Weighted clusters for the spin-1/2 XXZ model in a field on the kagome lattice with fully connected hexagons, J = (1, 1, 1), Δ = 3, h = 7

Spins 1/2 sit on the infinite kagome lattice with fully connected hexagons. Its 2D cell has three sites (A1 to A3), and A2(0,−1) is A2 shifted by (0,−1) cells. Each cell's 15 bonds form three symmetry classes:
class 1, J₁ = 1: A1–A2, A1–A2(0,−1), A1–A3, A1–A3(1,−1), A2–A3, A2–A3(1,0) (making a connected net)
class 2, J₂ = 1: A1–A2(−1,0), A1–A2(1,−1), A1–A3(1,0), A1–A3(0,−1), A2–A3(0,1), A2–A3(1,−1) (second neighbours, making separate nets)
class 3, J₃ = 1: A1–A1(1,0), A2–A2(1,−1), A3–A3(0,1) (diameters of the hexagons, making chains)
H = Σ J (SˣᵢSˣⱼ + SʸᵢSʸⱼ + Δ SᶻᵢSᶻⱼ) − h Σ Sᶻᵢ counts each bond once, with Δ = 3, h = 7 and ħ = 1. Bound the ground-state energy per site, e.

Bounds are rounded outwards (lower ones down, upper ones up), and a tiny safety margin can shift even round values. Gaps and percentages come from the printed numbers.

Let t₁, t₂, t₃ be the means of ⟨SˣSˣ + SʸSʸ⟩ over each class, z₁, z₂, z₃ those of ⟨SᶻSᶻ⟩ over each class and m that of ⟨Sᶻ⟩ over the sites. Then e = 2t₁ + 2t₂ + t₃ + 6z₁ + 6z₂ + 3z₃ − 7m. Let each bond take the field 0.7 |J| from each end. One bond splits by its total Sᶻ, with levels −1.25, −0.25, 0.05, 1.45. Term by term, e ≥ −5 × 1.25 = −6.2500.

Any state bounds e from above. These repeat a unit along the given cell vectors, perhaps with commuting or disjoint gates on top, so that interval arithmetic can evaluate them on the infinite lattice.
optimized unit | repeated by | e ≤
three unentangled spins | (1,0) (0,1) | −1.4166
three spins with 15 commuting gates exp(−iθSᶻSᶻ), one a bond, in local axes | (1,0) (0,1) | −1.5284
one 12-site cluster | (2,0) (0,2) | −1.5211
one 12-site cluster joined by three 4-site gates | (2,0) (0,2) | −1.5383

For Anderson's cluster bound, spread one cell's total couplings, 6 for t₁, 6 for t₂, 3 for t₃, 18 for z₁, 18 for z₂, 9 for z₃ and −21 for m, over the matching terms in a cluster, to make an operator W. Averaged over its symmetry copies, ⟨W⟩ = 3e in the ground state, so e ≥ λ/3 for its lowest eigenvalue λ. The weights can be tuned, and other terms added with weights that cancel over equivalent places, since neither changes that average. These are six of 50 clusters tried with tuned weights, each the best trade-off of bound and simplicity in its size range, except V, picked as a weaker contrast:
I, a 5-site simplex: A1, A3, A1(−1,0), A2(−1,0), A3(0,−1)
II, a 6-site simplex: A1, A3, A1(−1,0), A2(−1,0), A2(0,−1), A3(0,−1)
III, a tetrahedron with five of its 19 neighbours: A1, A3, A1(−1,0), A2(−1,0), A1(−1,1), A2(0,−1), A3(0,−1), A2(−1,−1), A3(1,−1)
IV, a 6-site simplex with six of its 24 neighbours: A1, A3, A1(−1,0), A2(−1,0), A2(0,−1), A3(0,−1), A1(1,0), A3(0,1), A1(−2,0), A3(0,−2), A2(−2,1), A2(1,−2)
V, a class-1 triangle with six of its twelve neighbours and three further sites: A1, A2, A3, A1(1,0), A1(−1,0), A3(0,1), A3(0,−1), A2(1,−1), A2(−1,1), A2(−1,−1), A1(−1,2), A3(2,−1)
VI, a square with ten of its 15 neighbours: A1, A3, A1(0,1), A3(1,0), A2(1,−1), A2(−1,1), A2(1,0), A2(−1,0), A2(0,1), A2(0,−1), A1(−1,0), A3(0,−1), A1(1,1), A3(1,1)

The table has certified lower bounds on e, with the number of free weights in brackets. The gap is from a row's best bound to the best trial state's energy, relative to that energy's magnitude, 1.5383.
cluster | sites | bonds by class | equal weights | tuned weights | added pair terms | added three-site terms | gap | seconds
I | 5 | 4+4+2 | −1.9501 | −1.9501 (8) | none free | −1.9501 (21) | 27% | 0.1
II | 6 | 6+6+3 | −1.7501 | none free | none free | none free | 14% | 0.1
III | 9 | 12+6+3 | −2.6925 | −1.7501 (5) | none free | −1.7501 (12) | 14% | 0.6
IV | 12 | 6+6+9 | −3.2902 | −1.7501 (3) | none free | −1.7501 (4) | 14% | 3
V | 12 | 12+6+6 | −2.9230 | −2.3505 (6) | −2.3445 (8) | −2.3328 (30) | 52% | 8
VI | 14 | 12+18+6 | −2.3420 | −1.7501 (19) | −1.7501 (29) | not run | 14% | 17
The 9 sites of III beat the 12 of V by 0.5827.

Number the sites of II from 1 to 6. Equal weights put 1 for t₁ on 1–2, 1–5, 2–4, 3–4, 3–6, 5–6; 1 for t₂ on 1–4, 1–6, 2–3, 2–5, 3–5, 4–6; 1 for t₃ on 1–3, 2–6, 4–5; 3 for z₁ on 1–2, 1–5, 2–4, 3–4, 3–6, 5–6; 3 for z₂ on 1–4, 1–6, 2–3, 2–5, 3–5, 4–6; 3 for z₃ on 1–3, 2–6, 4–5; −3.5 for m on 1, 2, 3, 4, 5, 6. For total Sᶻ = −1, 0, 1, 2, 3, W's lowest levels are 1.7500, −3.7500, −5.2500, −3.7500, 0.7500, and no other sector goes below the least of them. Interval Cholesky factorization proves W ≥ −5.2501, so e ≥ −1.7501.

So −1.7501 ≤ e ≤ −1.5383, which is 0.1217 to 0.3335 below the unentangled state's −1.4166.
uncertified mean | optimum of cluster II | best trial state | difference × coefficient in e
t₁ | −0.0667 | −0.0245 | 0.0844
t₂ | −0.0667 | −0.0505 | 0.0324
t₃ | −0.0667 | −0.0434 | 0.0233
z₁ | −0.0167 | 0.0613 | 0.4680
z₂ | −0.0167 | −0.0568 | −0.2406
z₃ | −0.0167 | −0.0685 | −0.1554
m | 0.1667 | 0.1667 | 0.0000
The last column adds up to 0.2121, which differs from cluster II's gap of 0.2118 owing to rounding.

Reusing cluster II, without added terms, at other values of h gives these bounds, beside some of its uncertified means:
h | e ≥ | m
1 | −1.2501 | 0.00
3 | −1.2501 | 0.00
5 | −1.4167 | 0.17
9 | −2.0834 | 0.17
11 | −2.5834 | 0.33
15 | −3.9167 | 0.33
Used as a trial state at another h, the original ground state has energy e + (−m)(h − 7), which can't be below that row's bound. Since e ≤ −1.5383, h = 11 gives m ≤ (−2.5834 + 1.5383)/(−4) ≤ 0.262 and h = 3 gives m ≥ (−1.2501 + 1.5383)/4 ≥ 0.072.